Casimir bounds for Cu₉ as an elongated square pyramid

All 9 sites are Cu²⁺ (s = 1/2). H = Σ J Sᵢ·Sⱼ over 16 bonds (model values, cm⁻¹):
J = 30 on 1–2, 1–4, 1–5, 1–9, 2–3, 2–6, 2–9, 3–4, 3–7, 3–9, 4–8, 4–9, 5–6, 5–8, 6–7, 7–8
Bound E₀, the lowest of its 512 energies, by splitting H into solvable pieces.

Bounds are rounded outwards (lower ones down, upper ones up). Gaps, the slack and its shares come from the printed numbers.

If H is a sum of pieces, E₀ is at least the sum of their lowest eigenvalues. S(A) sums the spins on the sites A, so S(A)² = Σ s(s+1) + 2Σ Sᵢ·Sⱼ. Two such spins of sizes a and b, coupled to c (written a ⊗ b → c), have S(A)·S(B) = [c(c+1) − a(a+1) − b(b+1)]/2. Images are under the 8 symmetries generated by (2 4)(6 8) and (1 2)(3 4)(5 6)(7 8).

Minimizing each bond, E₀ ≥ −16×30×(1/2)×(1/2 + 1) = −360. That would need S₁·S(2,4,5,9) = −4×0.75 = −3, below its minimum −1.5.

A star is a site with some of its neighbours. A linear program shares the couplings among stars:
  15 S₁·S(2,4,5,9) ≥ −15×(1/2)×(2 + 1) = −22.5; likewise S₂·S(1,3,6,9), S₃·S(2,4,7,9) and S₄·S(1,3,8,9)
  15 S₉·S(1,2,3,4) ≥ −15×(1/2)×(2 + 1) = −22.5
  15 S₅·S(1,6,8) ≥ −15×(1/2)×(3/2 + 1) = −18.75; likewise S₆·S(2,5,7), S₇·S(3,6,8) and S₈·S(4,5,7)
Pairs in several pieces get their full J: 2×15 = 30 on 1–2, 1–5, 1–9, 5–6 (and pairs equivalent by symmetry). So E₀ ≥ −4×22.5 − 22.5 − 4×18.75 = −187.5. No weights do better: ⟨Sᵢ·Sⱼ⟩ = −0.4375 on 1–2, 1–4, 2–3, 3–4; −0.25 on 1–5, 2–6, 3–7, 4–8; −0.375 on 1–9, 2–9, 3–9, 4–9; −0.5 on 5–6, 5–8, 6–7, 7–8 obeys all such inequalities at this energy. But it makes S(1,2,9)² = 2.25 + 2×(−0.4375 − 2×0.375) = −0.125, below its minimum 0.75.

Adding triangles:
  9 S₁·S(2,4,5) ≥ −9×(1/2)×(3/2 + 1) = −11.25; likewise S₂·S(1,3,6), S₃·S(2,4,7) and S₄·S(1,3,8)
  15 S₅·S(1,6,8) ≥ −15×(1/2)×(3/2 + 1) = −18.75; likewise S₆·S(2,5,7), S₇·S(3,6,8) and S₈·S(4,5,7)
  6 S₁·S(5,9) ≥ −6×(1/2)×(1 + 1) = −6; likewise S₂·S(6,9), S₃·S(7,9) and S₄·S(8,9)
  6 S(1,2,9)² ≥ 6×(1/2)×(3/2) = 4.5; likewise S(1,4,9)², S(2,3,9)² and S(3,4,9)²
Pairs in several pieces get their full J: 12 + 2×9 = 30 on 1–2; 15 + 9 + 6 = 30 on 1–5; 2×12 + 6 = 30 on 1–9; 2×15 = 30 on 5–6 (and pairs equivalent by symmetry). Subtract the squares' s(s+1) terms, 72×0.75 = 54. So E₀ ≥ −4×11.25 − 4×18.75 − 4×6 + 4×4.5 − 54 = −180. Bicliques such as S(1,3)·S(2,4,9) gain nothing.

S(A)², S(B)² and S(A)·S(B) commute, so mixed pieces are solvable too, bonded or not:
  3 S(1…9)² ≥ 3×(1/2)×(3/2) = 2.25
  −6 S₅·S(2,3,4,7,9) + S(2,3,4,7,9)² is least at 1/2 ⊗ 3/2 → 2: −6×0.75 + 3.75 = −0.75 [4 images]
  10 S₁·S(2,4,5,9) + 1.25 S(2,4,5,9)² is least at 1/2 ⊗ 2 → 3/2: 10×(−1.5) + 1.25×6 = −7.5 [4 images]
  12 S₅·S(1,6,8) + 1.5 S(1,6,8)² is least at 1/2 ⊗ 3/2 → 1: 12×(−1.25) + 1.5×3.75 = −9.375 [4 images]
  −4.5 S₅·S(2,4,9) + 0.75 S(2,4,9)² is least at 1/2 ⊗ 3/2 → 2: −4.5×0.75 + 0.75×3.75 = −0.5625 [4 images]
  −18 S₁·S₃ ≥ −18×(1/2)×(1/2) = −4.5; likewise S₂·S₄
  −3 S₁·S₆ ≥ −3×(1/2)×(1/2) = −0.75; likewise S₁·S₈, S₂·S₅, S₂·S₇, S₃·S₆, S₃·S₈, S₄·S₅ and S₄·S₇
Pairs in several pieces get their full J: 2×10 + 6 + 2×2 = 30 on 1–2; 6 + 2×2.5 + 2×2 + 2×1.5 − 18 = 0 on 1–3; 12 + 10 + 6 + 2 = 30 on 1–5; 6 + 3 + 2.5 + 2 − 3 − 4.5 − 6 = 0 on 1–6; 6 − 6 = 0 on 1–7; 10 + 6 + 2×2.5 + 3×2 + 2×1.5 = 30 on 1–9; 2×12 + 6 = 30 on 5–6; 6 + 2×3 − 2×6 = 0 on 5–7; 6 + 2.5 + 2 − 4.5 − 6 = 0 on 5–9 (and pairs equivalent by symmetry). Subtract the squares' s(s+1) terms, 94×0.75 = 70.5. So E₀ ≥ 2.25 − 4×0.75 − 4×7.5 − 4×9.375 − 4×0.5625 − 2×4.5 − 8×0.75 − 70.5 = −156.

Any state's mean energy bounds E₀ from above. A collinear state with 2, 4, 5, 7 down frustrates 1–9, 3–9 and gives −14×7.5 + 2×7.5 = −90. In a coupled state Sᵢ acts as gᵢS(A) (projection theorem), with g = 1 at first. Joining A to B adds the energy K times the product S(A)·S(B), where K = Σ J gᵢgⱼ over the bonds between them:
  Align S(1,3) to 1: g = 1/2.
  Align S(4,5,7) to 3/2: g = 1/3.
  S(4,5,7) with S₈, 3/2 ⊗ 1/2 → 1: product (2 − 3.75 − 0.75)/2 = −1.25, K = 3×30×(1/3) = 30, energy −37.5; g scales by (3.75 − 1.25)/2 = 5/4 and −1/4.
  S₂ with S(4,5,7,8), 1/2 ⊗ 1 → 3/2: product (3.75 − 0.75 − 2)/2 = 0.5, K = 0, energy 0; g scales by (0.75 + 0.5)/3.75 = 1/3 and 2/3.
  S(2,4,5,7,8) with S₆, 3/2 ⊗ 1/2 → 1: product (2 − 3.75 − 0.75)/2 = −1.25, K = 30×(1/3) + 2×30×(5/18) = 80/3, energy −100/3; g scales by (3.75 − 1.25)/2 = 5/4 and −1/4.
  S(2,4…8) with S₉, 1 ⊗ 1/2 → 3/2: product (3.75 − 2 − 0.75)/2 = 0.5, K = 30×(5/12) + 30×(25/72) = 275/12, energy 275/24; g scales by (2 + 0.5)/3.75 = 2/3 and 1/3.
  S(1,3) with S(2,4…9), 1 ⊗ 3/2 → 1/2: product (0.75 − 2 − 3.75)/2 = −2.5, K = 2×30×(5/18)×(1/2) + 4×30×(25/108)×(1/2) + 2×30×(1/3)×(1/2) = 290/9, energy −725/9.
So E₀ ≤ −37.5 − 100/3 + 275/24 − 725/9 = −10075/72, with S = 1/2.

method | certified E₀ | relative gap to −147.39
16 bonds | ≥ −360.00 | 144%
+ 71 stars | ≥ −187.50 | 27%
+ 4 triangles | ≥ −180.00 | 22%
+ 12 bicliques | ≥ −180.00 | 22%
27 pieces as above | ≥ −156.00 | 5.8%
SDP, ⟨O†O⟩ ≥ 0 for O linear in the spins (9 moments, <0.1 s) | ≥ −279.36 | 90%
SDP, O quadratic (73 moments, 0.1 s) | ≥ −150.59 | 2.2%
collinear | ≤ −90.00 | 39%
coupled | ≤ −139.93 | 5.1%
diagonalization (blocks ≤ 48, <0.1 s) | −147.40 to −147.39 | 0

Uncertified ⟨Sᵢ·Sⱼ⟩, averaged over images, in the ground state (coupled state in brackets): −0.375 (−0.318) on 1–2, −0.424 (−0.353) on 1–5, −0.054 (−0.113) on 1–9, −0.375 (−0.382) on 5–6. The last split's slack, −147.39 + 156 = 8.61, divides among its pieces by how far their means in that state (from unrounded correlations) exceed their minima:
piece | mean | minimum | share with images
12 S₅·S(1,6,8) + 1.5 S(1,6,8)² | −8.77 | −9.375 | 28%
10 S₁·S(2,4,5,9) + 1.25 S(2,4,5,9)² | −7.08 | −7.5 | 20%
−6 S₅·S(2,3,4,7,9) + S(2,3,4,7,9)² | −0.41 | −0.75 | 16%
−18 S₁·S₃ | −3.89 | −4.5 | 14%
−4.5 S₅·S(2,4,9) + 0.75 S(2,4,9)² | −0.28 | −0.5625 | 13%
−3 S₁·S₆ | −0.648 | −0.75 | 9%
3 S(1…9)² | 2.25 | 2.25 | 0%

Diagonalization finds S = 1/2 for the ground state. It puts other total spins, led by 3/2, above −114.83, so at least 32.56 cm⁻¹ higher.